A donor in a parabolic dot and a tilted magnetic field

The dot has frequency 1 along an axis at sin²θ = 0.64 to z, and 0.5 across it, and B = 2 lies along z. In effective atomic units and without spin, H = ½(p + A)² + 0.365x² + 0.125y² + 0.26z² + 0.36xz − 1/r, with A = (−y, x, 0). Enclose E, the lowest level with even parity under inversion, in the 3D continuum.

Bounds, including intermediate ones, are rounded outwards (lower ones down, upper ones up), and each ε up to which W ≥ 0 is proved is rounded down. Gaps and percentages come from the printed numbers.

Expanded, H = H₀ − 1/r with H₀ = ½p² + 0.865x² + 0.625y² + 0.26z² + 0.36xz + L_z. Its normal modes have Ω⁶ − 5.5Ω⁴ + 2.6425Ω² − 0.0625 = 0, or Ω = 0.1579, 0.7100 and 2.230. So its spectrum in the sector starts at E₀ ≈ 1.549.

By the diamagnetic inequality, 0.3(p + A)² − 1/r ≥ −0.5/0.6. The rest of H is at least 0.797, so E ≥ −0.037. Giving 0.095p² to the attraction puts its level n = 1 at −0.5/0.19. Then H₀ − 0.095p² has Ω⁶ − 4.835Ω⁴ + 1.779Ω² − 0.001050 = 0, or Ω = 0.02431, 0.6329 and 2.106, so it's at least 1.381. Together, E ≥ −1.251. From above, the trial function e^(−λr) with nℓ, m = 1s, 0 has ⟨H⟩ = 0.5λ² − λ + 1.75/λ², and λ = 1.7 gives E ≤ 0.351.

To prove E ≥ ε, show that H − ε has no negative eigenvalue. For a share t of the kinetic energy, write H − ε = [t(p² + λ²)/2 − 1/r] + W. The bracket is diagonal in the Sturmians, which are Coulomb functions with the common exponent λ and ⟨1/r⟩ = 1. Its entries are tλn − 1, with n = radial nodes + ℓ + 1, so only the first few are negative. If W ≥ 0, then W ≥ WP(PWP)⁻¹PW for any projector P (Aronszajn), and with P on a few Sturmians that leaves a finite matrix. For one function φ, with w = ⟨s, Wφ⟩ on each Sturmian s, the determinant changes sign, so that one negative eigenvalue is lifted, if ⟨φ, Wφ⟩ + Σw²/(tλn − 1) < 0. Sturmians left out of a table have w = 0.

Take t = 0.175, λ = 4 and ε = −0.03. Then H₀ − 0.0875p² has Ω⁶ − 4.8875Ω⁴ + 1.8378Ω² − 0.0029713 = 0, or Ω = 0.040296, 0.63931 and 2.1159, so it's at least 1.3977. That is at least ε + tλ²/2 = 1.37, so W ≥ 0. For the single Sturmian φ with nℓ, m = 1s, 0, which L_z annihilates,
  Wφ = [3.3/r − 7.97 + 0.865x² + 0.625y² + 0.26z² + 0.36xz]φ.
The table has each operator's element between s and φ at λ = 1. By scaling, w is their sum with the weights −7.97/4 = −1.9925, 0.865/4³ ≈ 0.0135156, 0.625/4³ ≈ 0.00976563, 0.26/4³ = 0.0040625 and 0.36/4³ = 0.005625, plus 3.3 for s = φ.
s (nℓ, m) | overlap | x² | y² | z² | xz | w | tλn − 1 | w²/(tλn − 1)
1s, 0 | 1 | 1 | 1 | 1 | 0 | 1.335 | −0.3 | −5.941
2s, 0 | −√2/2 | −3√2/2 | −3√2/2 | −3√2/2 | 0 | 1.351 | 0.4 | 4.563
3s, 0 | 0 | √3 | √3 | √3 | 0 | 0.04736 | 1.1 | 0.0020
3d, 2 | 0 | 3/2 | −3/2 | 0 | 0 | 0.005625 | 1.1 | 2.9e-5
3d, 1 | 0 | 0 | 0 | 0 | −3/2 | −0.008438 | 1.1 | 6.5e-5
3d, 0 | 0 | −√6/2 | −√6/2 | √6 | 0 | −0.01856 | 1.1 | 3.1e-4
3d, −1 | 0 | 0 | 0 | 0 | 3/2 | 0.008438 | 1.1 | 6.5e-5
3d, −2 | 0 | 3/2 | −3/2 | 0 | 0 | 0.005625 | 1.1 | 2.9e-5
4s, 0 | 0 | −1/2 | −1/2 | −1/2 | 0 | −0.01367 | 1.8 | 1.0e-4
4d, 2 | 0 | −√6/4 | √6/4 | 0 | 0 | −0.002296 | 1.8 | 2.9e-6
4d, 1 | 0 | 0 | 0 | 0 | √6/4 | 0.003445 | 1.8 | 6.6e-6
4d, 0 | 0 | 1/2 | 1/2 | −1 | 0 | 0.007578 | 1.8 | 3.2e-5
4d, −1 | 0 | 0 | 0 | 0 | −√6/4 | −0.003445 | 1.8 | 6.6e-6
4d, −2 | 0 | −√6/4 | √6/4 | 0 | 0 | −0.002296 | 1.8 | 2.9e-6
The last column and ⟨φ, Wφ⟩ = 1.335 add up to −0.040 < 0. That lifts the bracket's only negative entry, so E ≥ −0.03.

A mixture φ = Σ c·s does better, at t = 0.15, λ = 4 and ε = 0.11. Then H₀ − 0.075p² has Ω⁶ − 4.975Ω⁴ + 1.9394Ω² − 0.0071453 = 0, or Ω = 0.06099, 0.6498 and 2.133, so it's at least 1.4218. That covers ε + tλ²/2 = 1.31. With ⟨X⟩ for ⟨s, Xφ⟩ at λ = 4,
  w = ⟨s, Wφ⟩ = 3.4·n·c − 8.11⟨1⟩ + 0.865⟨x²⟩ + 0.625⟨y²⟩ + 0.26⟨z²⟩ + 0.36⟨xz⟩, as L_z annihilates φ.
s (nℓ, m) | c | ⟨1⟩ | ⟨x²⟩ | ⟨y²⟩ | ⟨z²⟩ | ⟨xz⟩ | w | tλn − 1 | w²/(tλn − 1)
1s, 0 | 6 | 1.85355 | 0.160041 | 0.160041 | 0.160041 | 0 | 5.6478 | −0.4 | −79.744
2s, 0 | −2 | −2.06066 | −0.417624 | −0.417624 | −0.417624 | 0 | 2.3811 | 0.2 | 28.348
3s, 0 | 0 | 0.61237 | 0.46857 | 0.46857 | 0.46857 | 0 | −4.1463 | 0.8 | 21.490
3d, 2 | 0 | 0 | 0.30635 | −0.30635 | 0 | 0 | 0.073524 | 0.8 | 0.00676
3d, 1 | 0 | 0 | 0 | 0 | 0 | −0.30635 | −0.11029 | 0.8 | 0.0152
3d, 0 | 0 | 0 | −0.25014 | −0.25014 | 0.50027 | 0 | −0.24264 | 0.8 | 0.0736
3d, −1 | 0 | 0 | 0 | 0 | 0 | 0.30635 | 0.11029 | 0.8 | 0.0152
3d, −2 | 0 | 0 | 0.30635 | −0.30635 | 0 | 0 | 0.073524 | 0.8 | 0.00676
4s, 0 | 0 | 0 | −0.24575 | −0.24575 | −0.24575 | 0 | −0.43006 | 1.4 | 0.132
4d, 2 | 0 | 0 | −0.21979 | 0.21979 | 0 | 0 | −0.052750 | 1.4 | 0.00199
4d, 1 | 0 | 0 | 0 | 0 | 0 | 0.21979 | 0.079124 | 1.4 | 0.00447
4d, 0 | 0 | 0 | 0.17946 | 0.17946 | −0.35892 | 0 | 0.17408 | 1.4 | 0.0216
4d, −1 | 0 | 0 | 0 | 0 | 0 | −0.21979 | −0.079124 | 1.4 | 0.00447
4d, −2 | 0 | 0 | −0.21979 | 0.21979 | 0 | 0 | −0.052750 | 1.4 | 0.00199
5s, 0 | 0 | 0 | 0.049411 | 0.049411 | 0.049411 | 0 | 0.086469 | 2 | 0.00374
5d, 2 | 0 | 0 | 0.050631 | −0.050631 | 0 | 0 | 0.012151 | 2 | 7.38e-5
5d, 1 | 0 | 0 | 0 | 0 | 0 | −0.050631 | −0.018227 | 2 | 1.66e-4
5d, 0 | 0 | 0 | −0.041340 | −0.041340 | 0.082680 | 0 | −0.040100 | 2 | 8.04e-4
5d, −1 | 0 | 0 | 0 | 0 | 0 | 0.050631 | 0.018227 | 2 | 1.66e-4
5d, −2 | 0 | 0 | 0.050631 | −0.050631 | 0 | 0 | 0.012151 | 2 | 7.38e-5
Here Σ cw = 29.12 and the last column sums to −29.62. Their total is negative, so E ≥ 0.11.

Now P takes all Sturmians with n ≤ N. The upper bound is Rayleigh–Ritz's in the same shells, with its own λ, and both are checked in interval arithmetic.
N | functions | λ | t | lower | upper | gap/binding | seconds, given λ
1 | 1 | 4 | 0.175 | −0.02 | 0.36 | 0.29 | 0.02
2 | 2 | 3.5 | 0.191 | 0.206 | 0.273 | 0.051 | 0.03
3 | 8 | 3.5 | 0.188 | 0.2301 | 0.2436 | 0.010 | 0.03
5 | 29 | 3.5 | 0.1876 | 0.23488 | 0.23643 | 0.0012 | 0.07
7 | 72 | 3.5 | 0.1875 | 0.235654 | 0.235761 | 8.1e-5 | 0.1
10 | 190 | 4 | 0.1484 | 0.2357306 | 0.23573248 | 1.4e-6 | 0.5
14 | 504 | 5 | 0.098 | 0.2357321571 | 0.2357321655 | 6.4e-9 | 1
With E₀ ≈ 1.54875019052, the binding energy obeys 1.3130180250 ≤ E₀ − E ≤ 1.3130180335, and relative gaps use its lower end. The earlier lower bounds fall short of the best upper one by 21% (diamagnetic inequality), 113% (shared kinetic energy), 20% (one-function projection) and 9.6% (mixture). For a host like InP (mass 0.08, permittivity 12.5) the energy unit is 13.9 meV, so this level lies about 18.3 meV below E₀ at 19.3 T.

Perturbation theory from −1/2 adds 1.75 at first order, and −2107/192 (ℓ = 0) and −601/480 (ℓ = 2) at second order. Its total, −11.0, is below the best lower bound by 856% of the binding energy.

Keeping only the lowest angular momenta, at N = 7 and the same λ, with t searched afresh:
max ℓ | its weight in ψ at N = 14 (uncertified) | lower | upper
0 | 0.9901 | 0.2311 | 0.258
2 | 0.0097 | 0.23532 | 0.23634
4 | 1.6e-4 | 0.235641 | 0.235774

At N = 7 and λ = 3.5, a small t leaves more Sturmians with tλn < 1, and a large t makes W ≥ 0 fail sooner:
t | 1/(tλ) | W ≥ 0 is proved up to ε = | lower
0.02 | 14.3 | 1.410 | none found
0.05 | 5.71 | 1.201 | 0.2341
0.1 | 2.86 | 0.853 | 0.23540
0.1875 | 1.52 | 0.2359 | 0.235654
0.19 | 1.50 | 0.2177 | 0.2176

The best Ritz function's moments (uncertified), with the first trial's in brackets, are ⟨1/r⟩ ≈ 1.56 (1.70), ⟨x²⟩ ≈ 0.268 (0.346), ⟨y²⟩ ≈ 0.309 (0.346), ⟨z²⟩ ≈ 0.379 (0.346), ⟨xz⟩ ≈ −0.0340 (0) and ⟨L_z⟩ ≈ −0.00490 (0).

Other levels, bounded the same way:
sector | level | lower | upper | level − E ≥ | ≤
odd ℓ | 1 | 0.9198 | 0.9199 | 0.6840 | 0.6842

Varying B:
B | E₀ | binding at least | at most
0.7 | 1.090 | 1.1440 | 1.1441
1.4 | 1.310 | 1.2309 | 1.2310
2 | 1.549 | 1.3130 | 1.3131
2.8 | 1.901 | 1.4173 | 1.4174